Densest packings on the half-garnet lattice that avoid given separations

The infinite half-garnet lattice has sites (3,0,−2), (2,1,0), (−2,3,0), (0,2,1), (1,0,2), (0,−2,3), repeated with periods (4,4,4), (4,−4,4) and (−4,4,4), with metric R² = x² + y² + z². Each site has an occupation n = 0 or 1. Pairs fall into symmetry classes, and no two particles may form a pair of an excluded class.

class | R² | example | pairs per site
1 | 6 | (2,1,0) to (0,2,1) | 2
2 | 20 | (2,1,0) to (−2,3,0) | 2
3 | 22 | (−2,3,0) to (1,0,2) | 2
5′ | 48 | (−4,−2,−3) to (0,2,1) | 2
6 | 52 | (−2,−5,0) to (2,1,0) | 2

Bound the greatest density θ of this hard-core gas, over all configurations, when the excluded classes are {1, 3}, {1, 2, 3, 5′} or {1, 2, 3, 5′, 6}.

An inequality that holds in every state of a small cluster can be averaged over all the cluster's symmetry images. That makes it a linear constraint on θ = ⟨n⟩ in any configuration, periodic or not. Below, a, b, c, … are the values on a cluster's sites, in order, and brackets give the classes of their pairs.

Excluding {1, 3}.
On the pair a (2,1,0), b (0,2,1) [excluded], ⟨(1−a)(1−b)⟩ = 1 − 2θ ≥ 0. Hence θ ≤ 1/2.
On the equilateral triangle a (2,1,0), b (0,2,1), c (1,0,2) [all pairs excluded], only one particle fits, so 1 − 3θ ≥ 0. Hence θ ≤ 1/3.
With particles only where z ≡ 1 mod 2 (6-site cell, space group I4₁22), θ = 1/3 is attained.

Excluding {1, 2, 3, 5′}.
On a (0,−2,−5), b (−2,−3,−4), c (2,−1,−4), d (−4,−2,−3), e (−3,−4,−2), f (−5,0,−2), g (3,0,−2), k (−4,2,−1), l (4,2,−1), m (−2,−5,0), o (2,1,0), p (−2,3,0), r (0,2,1), s (−1,−4,2), t (1,0,2), u (−1,4,2), v (0,−2,3), w (2,−1,4), add these lines, whose means follow the arrows:
  −(c + k + l + s + u + w) − 2(b + d + e + g + p + v) − 3(o + r + t) → −27θ
  cr + gp + gv + kt + os + pv − 2(ao + fr + mt) → 0, in a further class 4, with R² = 38
  gw + lp + uv − (ct + ko + rs) → 0, in a further class 4′, with R² = 38
  2(br + dt + eo) − 2(ap + fv + gm) → 0, in a further class 7′, with R² = 54
Over 342 allowed states the least sum is −5, so 5 − 27θ ≥ 0. Hence θ ≤ 5/27.
With particles only at (2,1,−8), (−2,−3,−4), (−2,5,−4), (4,−2,−3), (12,2,−1), (−6,1,0), (6,3,0), (0,2,1), (−1,−4,2), (8,−2,3), (−5,0,6), (5,4,6), (1,0,10), with periods (8,8,−8), (−8,8,8), (12,−4,12) (72-site cell, space group C2), θ = 13/72, which is 1/216 short.

Excluding {1, 2, 3, 5′, 6}.
On a (1,0,−6), b (0,−2,−5), c (−2,−3,−4), d (2,−1,−4), e (−4,−2,−3), f (4,−2,−3), g (−3,−4,−2), k (−5,0,−2), l (3,0,−2), m (−3,4,−2), o (−4,2,−1), p (−2,−5,0), r (−6,1,0), s (2,1,0), t (−2,3,0), u (0,−6,1), v (0,2,1), w (−1,−4,2), β (1,0,2), γ (0,−2,3), ζ (−2,−3,4), add:
  d + o + w − (a + f + m + r + u + ζ) − 2(b + k + l + p + t + γ) − 3(c + e + g + s + v + β) → −33θ
  bk + bp + kp + lt + lγ + tγ − (co + dg + dv + ew + oβ + sw) → 0, in class 4
  as + cf + em + gζ + rv + uβ − (cw + de + dβ + go + os + vw) → 0, in class 4′
  cv + eβ + gs − (bt + kγ + lp) → 0, in class 7′
  at + bm + cβ + es + fp + gv + kζ + lu + rγ − 3(do + dw + ow) → 0, in a further class 7″, with R² = 54
Over 441 allowed states the least sum is −6, so 2 − 11θ ≥ 0. Hence θ ≤ 2/11.
With particles only where x + y + z ≡ 1 mod 12 (18-site cell, space group P321), θ = 1/6, which is 1/66 short.

excluded classes | sites in the largest cluster that the bound uses | upper bound | packing's density | gap relative to that density
{1, 3} | 3 | 1/3 | 1/3 | 0
{1, 2, 3, 5′} | 18 | 5/27 | 13/72 | 2.6%
{1, 2, 3, 5′, 6} | 21 | 2/11 | 1/6 | 9.1%